12 repelling beads joined by 18 springs

Classical beads a to l move in three dimensions. Each of the springs ab, ad, bc, cd, ch, ci, de, dl, ef, eh, el, fg, gh, hi, ij, il, jk, kl has the energy r²/2, and each of the 66 pairs of beads adds 1/r, r being their distance. Springs can cross. Enclose the lowest energy E₀.

Bounds are rounded outwards (lower ones down, upper ones up), the best c down, and energies in other dimensions up. Gaps come from the printed bounds.

For any w > 0, 1/r ≥ m(w) − wr²/2 with m = (3/2)w^(1/3), and equality at w = 1/r³. Giving each pair a weight w leaves Σ m(w) plus a quadratic form in the positions, with the matrix Ω = L − L(w), where L is the springs' graph Laplacian and L(w) that of the weights. So Ω ⪰ 0 proves E₀ ≥ Σ m(w).

Equal weights. The degrees are 2, 2, 4, 4, 4, 2, 2, 4, 4, 2, 2, 4, and det(λ − L) = λ(λ − 2)²(λ − 4)(λ² − 5λ + 3)²(λ² − 9λ + 17)². Its lowest nonzero root, 0.6972, must cover the eigenvalue 12w of L(w), so w = 0.0581 and E₀ ≥ 38.34.

Paths. There are 18, 24, 18, 6 pairs at graph distances D = 1, 2, 3, 4. Try w = c/D³. By Cauchy–Schwarz a pair's r² is at most D times the sum of r² along a shortest path, so it loads each spring there by c/D², shared equally among such paths. The loads, divided by c, are
ad bc ef gh ij kl: 1 + 3/4 + 4/9 + 2/16 = 2.3194
ch ci de dl el hi: 1 + 3/4 + 3/9 + 1/16 = 2.1458
cd eh il: 1 + 3/4 + (8/3)/9 + 1/16 = 2.1088
ab fg jk: 1 + 1/4 + (4/3)/9 + 1/16 = 1.4606
Loads up to 1 keep Ω ⪰ 0, so c ≈ 0.4311. The unrounded c gives m ≈ 1.1332, 0.5666, 0.3777, 0.2833 and E₀ ≥ 42.49. Testing Ω directly allows c = 0.5181, for 45.17.

Free weights. E is convex in the Gram matrix of the beads, so its minimum in 11 dimensions is easy to find, and its unrounded distances give the best w, here rounded down.
pairs | D | r | w | m
ab fg jk | 1 | 1.133 | 0.687 | 1.3236
ad bc ef gh ij kl | 1 | 1.418 | 0.35 | 1.0571
cd eh il | 1 | 1.266 | 0.492 | 1.1842
ch ci de dl el hi | 1 | 1.357 | 0.399 | 1.1043
ac bd eg fh ik jl | 2 | 1.856 | 0.156 | 0.8075
ae al bh bi cg cj df dk ek fl gi hj | 2 | 2.680 | 0.0519 | 0.5595
ce cl dh di ei hl | 2 | 1.856 | 0.156 | 0.8075
af ak bg bj fk gj | 3 | 3.811 | 0.018 | 0.3931
ah ai be bl cf ck dg dj ej fi gl hk | 3 | 2.936 | 0.0395 | 0.5108
ag aj bf bk fj gk | 4 | 3.976 | 0.0159 | 0.3772
Ω has the diagonal 0.556, 0.556, 1.709, 1.709, 1.709, 0.556, 0.556, 1.709, 1.709, 0.556, 0.556, 1.709, and exact elimination finds only the positive pivots 0.556, 0.380, 0.834, 0.350, 1.33, 0.264, 0.152, 0.04, 0.357, 0.008, 0.009. So E₀ ≥ 47.647. Weights of 14 digits (0.01 s) give 47.672285, and with the best of 150 descents in 3D,
47.672285 ≤ E₀ ≤ 47.672286.

Relative to the upper bound, the gap is 20% with equal weights, 11% with paths, 5.2% with the best c and under 0.0001% with free weights. The relaxed optimum spans 3 dimensions (numerically), with Σx² = 16.4, 16.4, 4.33 along its principal axes. The best energies found in 1D (65.6150) and in 2D (49.5718) obey the same bound.